The scattering length of the potential r²/(1 + r²)³ in the s wave, bounded by its Born series

In the continuum in three dimensions, H = −∇² + g v(r) (ħ = 1, mass ½), with v(r) = r²/(1 + r²)³. At zero energy and ℓ = 0 the radial function R approaches 1 − a/r. How tightly do N Born terms confine a at g = −5.2 and g = 8, and what changes with v divided by 1 + r²?

Bounds are rounded outwards (lower ones down, upper ones up), as is the limit on the eigenvalues x, but coefficients in formulas go to the nearest. Percentages, except shares of μ, come from the printed numbers.

In the Born series a = m₀g − m₁g² + m₂g³ − …, each order inserts v and the zero-energy Green function 1/max(r, s) once more. Piecewise Taylor polynomials enclose these nested integrals in 2.2 s:

m₀ = ∫ r² v dr = 3π/16 ≈ 0.5890486
m₁ ≈ 0.07976700, m₂ ≈ 0.01369754, m₃ ≈ 0.002406738, m₄ ≈ 0.0004243174, m₅ ≈ 0.00007485074, m₆ ≈ 0.00001320514

These are moments of a positive measure μ on the eigenvalues x of the Birman–Schwinger kernel K = √v (−∇²)⁻¹ √v, and a = ∫ g dμ/(1 + gx). Here Tr K = 1/4 = 0.25 and Tr K² ≈ 0.032326, which exceeds each x², so 0 < x < 1/5.5. For g > −5.5, Jensen's inequality for dμ shows that 0.589049g/(1 + 0.135417g) is below a for repulsion and above it for attraction. For x dμ it gives a ≤ 0.589049g − 0.0797670g²/(1 + 0.171719g). For (1 − 5.5x)dμ, whose mean is (m₁ − 5.5m₂)/(m₀ − 5.5m₁) ≈ 0.0294721, it gives a ≥ 0.179412g/(1 + 0.0294721g) + 0.409636g/(1 + 2g/11). With m₀m₂ − m₁² ≈ 0.0017057, m₀m₃ − m₁m₂ ≈ 0.00032507 and m₁m₃ − m₂² ≈ 4.3558×10⁻⁶, the two-point Gauss rule sharpens the first formula to (0.589049g + 0.0324919g²)/(1 + 0.190577g + 0.00255358g²). Decimals are shown rounded, while these formulas, the Born sums and the bounds use unrounded ones. The tables use such rules for N moments, fixing nodes at the ends of the range as needed (Radau, Lobatto), and gaps are relative to a as found by direct integration.

At g = −5.2 the sector has no bound state, since 5.2 < 5.5:
N | Born sum | lower | upper | gap
1 | −3.063 | −56.2 | −3.0 | 187%
2 | −5.220 | −42.7 | −10.3 | 114%
3 | −7.146 | −40.2 | −23.2 | 60%
4 | −8.906 | −38.1 | −27.98 | 36%
5 | −10.52 | −32.6 | −28.414 | 15%
6 | −12.00 | −28.75 | −28.43382 | 1.1%
7 | −13.36 | −28.445 | −28.434441 | 0.037%
Direct integration (uncertified) gives −28.434456, so the four-term sum misses by 69% and the Gauss rule by 1.6%.

At g = 8 the series diverges, its radius being below m₀/m₁ ≈ 7.385:
N | Born sum | lower | upper | gap
1 | 4.712 | 1.91 | 4.72 | 111%
2 | −0.3927 | 2.26 | 2.64 | 15%
3 | 6.620 | 2.496 | 2.562 | 2.6%
4 | −3.238 | 2.5266 | 2.541 | 0.57%
5 | 10.67 | 2.5279 | 2.52933 | 0.057%
6 | −8.955 | 2.5291856 | 2.529267 | 0.0032%
Direct integration (uncertified) gives 2.5291912, so the upper bound has 82% of the slack at N = 4.

With v divided by 1 + r²:
m₀ = ∫ r² v dr = π/32 ≈ 0.09817477
m₁ ≈ 0.005624596, m₂ ≈ 0.0003516311, m₃ ≈ 0.00002216917
Now Tr K = 1/12 ≈ 0.083333, so 0 < x < 1/11.9. For g > −11.9, 0.0692056g/(1 + 0.0460976g) + 0.0289691g/(1 + 10g/119) ≤ a ≤ 0.0981748g − 0.00562460g²/(1 + 0.0625167g). At g = −5.2 that is −0.7409 ≤ a ≤ −0.73585, around the integrated −0.7361685, a gap of 0.69% instead of 60%. The Gauss rule (0.0981748g + 0.00113548g²)/(1 + 0.0688575g + 0.000363278g²) gives a ≤ −0.7361646. Numerically, the largest x is 1/15.84 instead of 1/5.668, and its share of μ 90% instead of 74%.